Pair binding on a six-site cluster with nine bonds in the repulsive Hubbard model, over a range of U

The six sites have one orbital each, and the nine bonds are 1–2–3–4–5–6, 1–3, 1–5, 2–5 and 3–6. The Hamiltonian is H = −t Σ hᵢⱼ + U Σ nᵢ↑nᵢ↓, where hᵢⱼ = Σσ (c†ᵢσ cⱼσ + h.c.) hops along a bond. Here t = 1, so energies are in units of t.

E(N) is the lowest energy of this finite model with N electrons, and Δ = E(8) + E(6) − 2E(7) is negative when a pair binds. What is its sign throughout 3 ≤ U ≤ 6?

Lower bounds are rounded down, intervals where Δ's sign is proved are rounded inwards, and those that contain a change of sign outwards. Percentages come from the printed intervals.

The one-electron levels are −3.141, −0.485, 0 (twice), 1 and 2.626, so seven free electrons leave an open shell, with three in the two orbitals at 0. Values on a grid prove nothing in between, but each E is a minimum of functions linear in U, and so is concave. It therefore lies above the chord through any two lower bounds, between their points, and below the straight line ⟨H(U)⟩ of any one trial state, whose slope is that state's number of doubly occupied sites. The lower bounds below come from verified Cholesky factorizations (the numbers of multiplets are 400 for N = 6, 300 for N = 7 and 225 for N = 8; 0.4 s in all), and the lines from the lowest state at each point, rounded upwards.

U | E(6) ≥ | line above E(6) | E(7) ≥ | line above E(7) | E(8) ≥ | line above E(8)
3 | −4.3286 | −6.4152 + 0.6956U | −1.9239 | −6.5825 + 1.5529U | 0.5881 | −5.9339 + 2.1741U
3.5 | −4.0004 | −6.1656 + 0.6187U | −1.1635 | −6.3771 + 1.4897U | 1.6695 | −5.864 + 2.1525U
3.7 | −3.8795 | −6.0631 + 0.5902U | −0.8680 | −6.292 + 1.466U | 2.0992 | −5.8366 + 2.1449U
4 | −3.7086 | −5.908 + 0.5499U | −0.4783 | −5.5111 + 1.2583U | 2.7411 | −5.7962 + 2.1344U
4.2 | −3.6011 | −5.8045 + 0.5247U | −0.2279 | −5.4603 + 1.2459U | 3.1673 | −5.7698 + 2.128U
6 | −2.8278 | −4.9213 + 0.349U | 1.9317 | −5.0339 + 1.161U | 6.9556 | −5.5562 + 2.0854U

The lines above E(7) from U = 4.2 and 6 meet at U ≈ 5.02238, at a height of 0.7971. The rival chord, under the mean of E(6) and E(8), is at 0.8251 there and clears both ends too, so Δ > 0 on that whole interval. Between U = 3 and 3.5, the chord under the mean of E(6) and E(8) minus the line −6.5825 + 1.5529U above E(7) goes from 0.05355 to −0.0181, which gives Δ > 0 from 3 up to 3.373. Between U = 4 and 4.2, the chord under E(7) minus the line −5.8521 + 1.34215U above the mean of E(6) and E(8) goes from 0.0052 to −0.01283, which gives Δ < 0 from 4 up to 4.057. The points were chosen one at a time, each near the middle of a long stretch that was still open. Using every interval's chords and the lines from its two ends, they decide this much:

point added | proved | share of the range left open
3 and 6 | Δ > 0 on (3, 3.22) and (5.13, 6) | 64%
4 | Δ > 0 on (3, 3.32) and (4.38, 6); Δ < 0 on (3.95, 4.03) | 33%
3.5 | Δ > 0 on (3, 3.47) and (4.38, 6); Δ < 0 on (3.49, 3.61) and (3.82, 4.03) | 19%
4.2 | Δ > 0 on (3, 3.47) and (4.08, 6); Δ < 0 on (3.49, 3.61) and (3.82, 4.05) | 8.7%
3.7 | Δ > 0 on (3, 3.471) and (4.078, 6); Δ < 0 on (3.488, 4.057) | 1.3%

Δ changes sign somewhere in 3.471 ≤ U ≤ 3.488. Δ changes sign somewhere in 4.057 ≤ U ≤ 4.078. Repulsion alone thus binds a pair here: at U = 3.7, two copies of the cluster gain at least 0.0438 (in units of t) by holding 6 and 8 electrons instead of 7 each.